Ground-state bootstrap of a soft mode with two components

On the whole of ℝ², with ħ = 1, H = ½(p_x² + p_y²) + V and
  V = −3(x² + y²) + (x² + y²)² + 0.5x²y² + (x³ − 3xy²) − 0.5xy.
Bound the ground energy E₀ on both sides.

Bounds, including derived ones, are rounded outwards (lower ones down, upper ones up). Widths, growth factors and percentages come from the printed numbers, and keep two significant digits.

Expanded, V = x⁴ + 2.5x²y² + y⁴ + x³ − 3xy² − 3x² − 0.5xy − 3y². The partial derivatives of V are
  V_x = 4x³ + 5xy² + 3x² − 3y² − 6x − 0.5y
  V_y = 5x²y + 4y³ − 6xy − 0.5x − 6y
Stationarity, ⟨[H, O]⟩ = 0, gives
  O = xp_x: ⟨p_x²⟩ = 4⟨x⁴⟩ + 5⟨x²y²⟩ + 3⟨x³⟩ − 3⟨xy²⟩ − 6⟨x²⟩ − 0.5⟨xy⟩
  O = yp_y: ⟨p_y²⟩ = 5⟨x²y²⟩ + 4⟨y⁴⟩ − 6⟨xy²⟩ − 0.5⟨xy⟩ − 6⟨y²⟩
  O = p_x: 4⟨x³⟩ + 5⟨xy²⟩ + 3⟨x²⟩ − 3⟨y²⟩ − 6⟨x⟩ − 0.5⟨y⟩ = 0
  O = p_y: 5⟨x²y⟩ + 4⟨y³⟩ − 6⟨xy⟩ − 0.5⟨x⟩ − 6⟨y⟩ = 0
So E₀ = ⟨ε⟩, with ε = 3x⁴ + 7.5x²y² + 3y⁴ + 2.5x³ − 7.5xy² − 6x² − xy − 6y².

Every state has ⟨O†O⟩ ≥ 0, and the ground state also has ⟨O†[H, O]⟩ ≥ 0, as O cannot lower its energy. For O = ∂_x + W, with a polynomial W, these are ⟨P⟩ ≥ 0 and ⟨N⟩ ≥ 0, where
  P = xV_x + W² − W_x, N = ½V_xx − 2WV_x + 0.5|∇W|², and likewise in the other variables.

From below:
  O = ∂_x + 0.4 + 1.3x − 0.1y + 0.5x² − 0.8y²: P₁ = 4.25x⁴ + 4.2x²y² + 0.64y⁴ + 4.3x³ − 0.1x²y − 5.08xy² + 0.16y³ − 3.91x² − 0.76xy − 0.63y² + 0.04x − 0.08y − 1.14
  O = ∂_y − 0.8 + 1.3y + 0.4x² − 1.6xy + 0.3y²: P₂ = 0.16x⁴ − 1.28x³y + 7.8x²y² − 0.96xy³ + 4.09y⁴ + 1.04x²y − 10.16xy² + 0.78y³ − 0.64x² + 2.06xy − 4.79y² + 1.6x − 2.68y − 0.66
  ε − 0.5P₁ − 0.5P₂ = 0.795x⁴ + 0.64x³y + 1.5x²y² + 0.48xy³ + 0.635y⁴ + 0.35x³ − 0.47x²y + 0.12xy² − 0.47y³ − 3.725x² − 1.65xy − 3.29y² − 0.82x + 1.38y + 0.9
This equals −4 + vᵀGv, where the positive pivots of G's Gaussian elimination show that it is a sum of squares:
  v = (y², xy, x², y, x, 1), G = [0.635, 0.24, 0.657, −0.235, 0.153, −1.71; 0.24, 0.186, 0.32, −0.093, 0.0477, −0.75; 0.657, 0.32, 0.795, −0.2827, 0.175, −1.91; −0.235, −0.093, −0.2827, 0.13, −0.075, 0.69; 0.153, 0.0477, 0.175, −0.075, 0.095, −0.41; −1.71, −0.75, −1.91, 0.69, −0.41, 4.9], pivots ≈ 0.64, 0.095, 0.061, 0.021, 0.047, 0.099
Hence E₀ ≥ −4.

From above:
  O = ∂_x + 2x: N₃ = −16x⁴ − 20x²y² − 12x³ + 12xy² + 30x² + 2xy + 2.5y² + 3x − 1
  O = ∂_y + 2y: N₄ = −20x²y² − 16y⁴ + 24xy² + 2.5x² + 2xy + 30y² − 3x − 1
  −ε − 0.2N₃ − 0.2N₄ = 0.2x⁴ + 0.5x²y² + 0.2y⁴ − 0.1x³ + 0.3xy² − 0.5x² + 0.2xy − 0.5y² + 0.4
This equals −0.25 + vᵀGv:
  v = (y², xy, x², y, x, 1), G = [0.2, 0, 0.12, 0, 0.038, −0.3; 0, 0.26, 0, 0.112, 0.001, 0.07; 0.12, 0, 0.2, −0.001, −0.05, −0.3; 0, 0.112, −0.001, 0.1, 0.03, 0; 0.038, 0.001, −0.05, 0.03, 0.1, 0; −0.3, 0.07, −0.3, 0, 0, 0.65], pivots ≈ 0.20, 0.26, 0.13, 0.052, 0.035, 0.049
Hence E₀ ≤ 0.25.

Give weight 1 to x and y and weight 2 to each momentum. Both conditions, for all O up to a total weight, and stationarity, for products of two such O, form a semidefinite program in the moments. Its least and greatest ⟨H⟩ bound E₀, and its duals are checked exactly. The width between the bounds is relative to the zero-point energy, E₀ − min V ≈ 3.69.

constraints | free moments | lower | upper | width | seconds
⟨V⟩ with position moments only | 14 | −5.2674 | none | — | 0.01
weight 2, without ⟨O†[H, O]⟩ ≥ 0 | 11 | −3.61 | none | — | 0.02
weight 2 (8 operators) | 17 | −3.61 | −0.005 | 0.98 | 0.03
weight 3 (16 operators) | 35 | −1.90 | −0.51 | 0.38 | 0.1
weight 4 (30 operators) | 52 | −1.593 | −0.87 | 0.20 | 0.6
weight 5 (50 operators) | 85 | −1.57723 | −1.43 | 0.040 | 3
weight 6 (80 operators) | 115 | −1.576498 | −1.557 | 0.0053 | 14
weight 7 (120 operators) | 167 | −1.57647629 | −1.57631 | 4.5×10⁻⁵ | 74

Trial states give E₀ ≤ −1.493 (Hartree product) and E₀ ≤ −1.57647568 (44 oscillator states a variable). The bootstrap's upper bound passes the first at weight 6.

With constraints left out at weight 5, each bound's distance from the opposite end of the best interval, [−1.57647629, −1.57647568], grows by the factor in brackets:

restriction | lower | upper
no product of two momenta | −1.596 (×26) | −0.93 (×4.4)
no O above weight 2 mixes variables | −1.78 (×270) | −0.78 (×5.4)
⟨O†[H, O]⟩ ≥ 0 only to weight 4, stationarity kept | −1.593 (×22) | −0.87 (×4.8)
⟨O†O⟩ only to weight 4 | −1.5806 (×5.5) | −0.99 (×4.0)
no O of weight 5 acts on x | −1.591 (×19) | −0.95 (×4.3)

The same constraints bound other means. The further columns are uncertified.

mean of | certified at weight 5 | a loose optimum at weight 2, without ⟨O†[H, O]⟩ ≥ 0 | Hartree product state
x | [−1.4, 0.7] | −0.15 | 0.66
y | [−0.1, 1.2] | 0.24 | 1.12
x² | [0.5, 2.0] | 1.36 | 0.59
y² | [0.1, 1.5] | 1.15 | 1.49
xy | [0.04, 0.74] | 0.30 | 0.75
x⁴ | [0.6, 5.2] | 2.83 | 0.62
p_x² | [1.24, 1.65] | 0.58 | 1.73

The covariance of x and y is in [−0.8, 2.5], which leaves its sign open. A Gaussian with variances 0.15 and 0.13, centred at (−1.4, −0.05), gives E₀ ≤ −1.360, above the best upper bound by 5.9% of the zero-point energy. The harmonic approximation min V + ½Σω, with min V ≈ −5.267 and ω ≈ 4.08, 4.24, gives −1.107, which is provably too high.